Two qubits with YY coupling, and one mode with transverse coupling

With Pauli matrices X, Y, Z and an untruncated oscillator a, in units of a's quantum,
H = 0.25(Z₁ + Z₂) − 0.5Y₁Y₂ + a†a + 0.6(X₁ + X₂)(a + a†).
Bound the ground energy E from below, by sums of squares and by constraints on the ground state's moments.

Bounds are rounded outwards (lower ones down, upper ones up). Gaps and percentages come from the printed numbers, unless stated otherwise.

H is real and commutes with Z₁Z₂(−1)^(a†a) and the relabelling (2 → 1, 1 → 2). A Ritz state with up to 16 quanta gives E ≤ −1.562320, which is S ≈ 0.855 below the uncoupled level at −0.707. Dropping the square A†A with A = 0.6(X₁ + X₂) + a leaves −0.72 + 0.25(Z₁ + Z₂) − 0.72X₁X₂ − 0.5Y₁Y₂, so E ≥ −1.9400, a gap of 0.44 S.

Any other squares A†A may be dropped too, if what remains acts on the qubits alone. Letting A combine a, a† and qubit operators of the same symmetry gives −1.6633, closing 73% of that gap. Further terms in A, the best pair first, with the runners-up in brackets:
Z₁Z₂a and Z₁Z₂a†: −1.5941, 92% closed (in their place, the pair with Y₁Y₂a would reach about −1.5961 and that with X₁X₂a −1.6623).

Rounded, such a certificate is H = R + Σ Qᵢⱼvᵢ†vⱼ, with Q positive semidefinite and given by its lower triangle:
v = (X₁ + X₂, i(Y₁ + Y₂), X₁Z₂ + Z₁X₂, i(Y₁Z₂ + Z₁Y₂), a, a†, Z₁Z₂a, Z₁Z₂a†),
Q = [0.192; −0.037, 0.043; 0.017, −0.039, 0.043; −0.07, 0.017, −0.037, 0.192; 0.273, −0.02, −0.02, −0.027, 0.475; 0.027, −0.02, 0.02, −0.027, 0, 0.025; −0.027, −0.02, −0.02, 0.273, 0.024, 0, 0.475; −0.027, 0.02, −0.02, 0.027, 0, −0.024, 0, 0.025].
Expanding reproduces H's terms with oscillators, here up to adjoints and relabelling:
X₁a: 0.273 + 0.027 + 0.273 + 0.027 = 0.6
a†a: 0.475 + 0.025 + 0.475 + 0.025 = 1
iY₁a: 0.02 − 0.02 + 0.02 − 0.02 = 0
X₁Z₂a: −0.02 + 0.02 − 0.02 + 0.02 = 0
iY₁Z₂a: 0.027 − 0.027 + 0.027 − 0.027 = 0
Z₁Z₂a†a: 2·0.024 − 2·0.024 = 0
What remains is R = −0.99 + 0.034(Z₁ + Z₂) − 0.612X₁X₂ − 0.392Y₁Y₂ − 0.388Z₁Z₂, whose lowest eigenvalue gives E ≥ −1.609. This short version closes 88% of the first gap.

Allowing every A that is linear in the oscillator is the same as minimizing ⟨H⟩ over moments of degree 2 with all ⟨A†A⟩ ≥ 0, and gives −1.5941. An eigenstate also has ⟨[H, O]⟩ = 0, which that optimum violates. Of the most violated cases, these four gain most, with shares from unrounded bounds:
[H, X₁a] = −0.6 − 0.6X₁X₂ − X₁a + 0.5iY₁a + iZ₁Y₂a has the mean 0.087. Imposed alone, it closes 24% of what is left.
[H, X₁X₂a²] = −1.2(X₁a + X₂a) − 2X₁X₂a² + 0.5i(X₁Y₂a² + Y₁X₂a²) has the mean 0.049. Imposed alone, it closes under 1% of what is left.
[H, iY₁Z₂a] = 0.6(Y₁Y₂ − Z₁Z₂) + X₂a + 0.5X₁Z₂a − iY₁Z₂a + 1.2(Y₁Y₂a² + Y₁Y₂a†a − Z₁Z₂a² − Z₁Z₂a†a) has the mean 0.087. Imposed alone, it closes under 1% of what is left.
[H, X₁Z₂a] = −0.6Z₂ − 0.6iX₁Y₂ − X₁Z₂a + 0.5iY₁Z₂a − 1.2i(X₁Y₂a² + X₁Y₂a†a) has the mean −0.014. Imposed alone, it closes under 1% of what is left.
A ground state has ⟨O†[H, O]⟩ ≥ 0 as well, since O cannot lower its energy. One case limits the fourth moment:
O = a²: ⟨1.2(X₁a†²a + X₂a†²a) + 2a†²a²⟩ ≤ 0.

In the table O runs over the products whose commutator fits the degree, and ⟨Oᵢ†[H, Oⱼ]⟩ is a positive matrix.
constraints | moments | lower bound | gap/S | time
degree 2: squares | 19 | −1.5941 | 0.037 | 10 ms
and [H, O] | 19 | −1.5667 | 0.0051 | 10 ms
and O†[H, O] | 19 | −1.5661 | 0.0044 | 30 ms
degree 4: squares alone | 44 | −1.5941 | 0.037 | 20 ms
and O†[H, O] for O = a² | 44 | −1.5658 | 0.0041 | 20 ms
and [H, O] | 44 | −1.56286 | 6.3e-4 | 20 ms
and O†[H, O] | 44 | −1.562383* | 7.4e-5 | 80 ms
*Proved, but the solver was too inaccurate to tell whether these constraints give more.
Squares of degree 4 alone gain nothing, as their quartic terms cannot cancel. The solver's residuals are bounded with the ground state's ‖aᵏψ‖ ≤ 1.2ᵏ, which follows from taking those powers for O. Maximizing ⟨H⟩ under the last row's constraints gives E ≤ −1.56220 with no trial state.

With ⟨H⟩ held below the Ritz bound, the sixth row encloses these moments of the equal mixture of ground states:
moment | first row's optimum (uncertified) | proved
⟨Z₁⟩ | −0.112 | [−0.154, −0.148]
⟨Y₁Y₂⟩ | 0.331 | [0.271, 0.279]
⟨X₁a⟩ | −1.091 | [−1.069, −1.063]
⟨a²⟩ | 1.309 | [1.276, 1.283]
⟨a†a⟩ | 1.245 | [1.20, 1.22]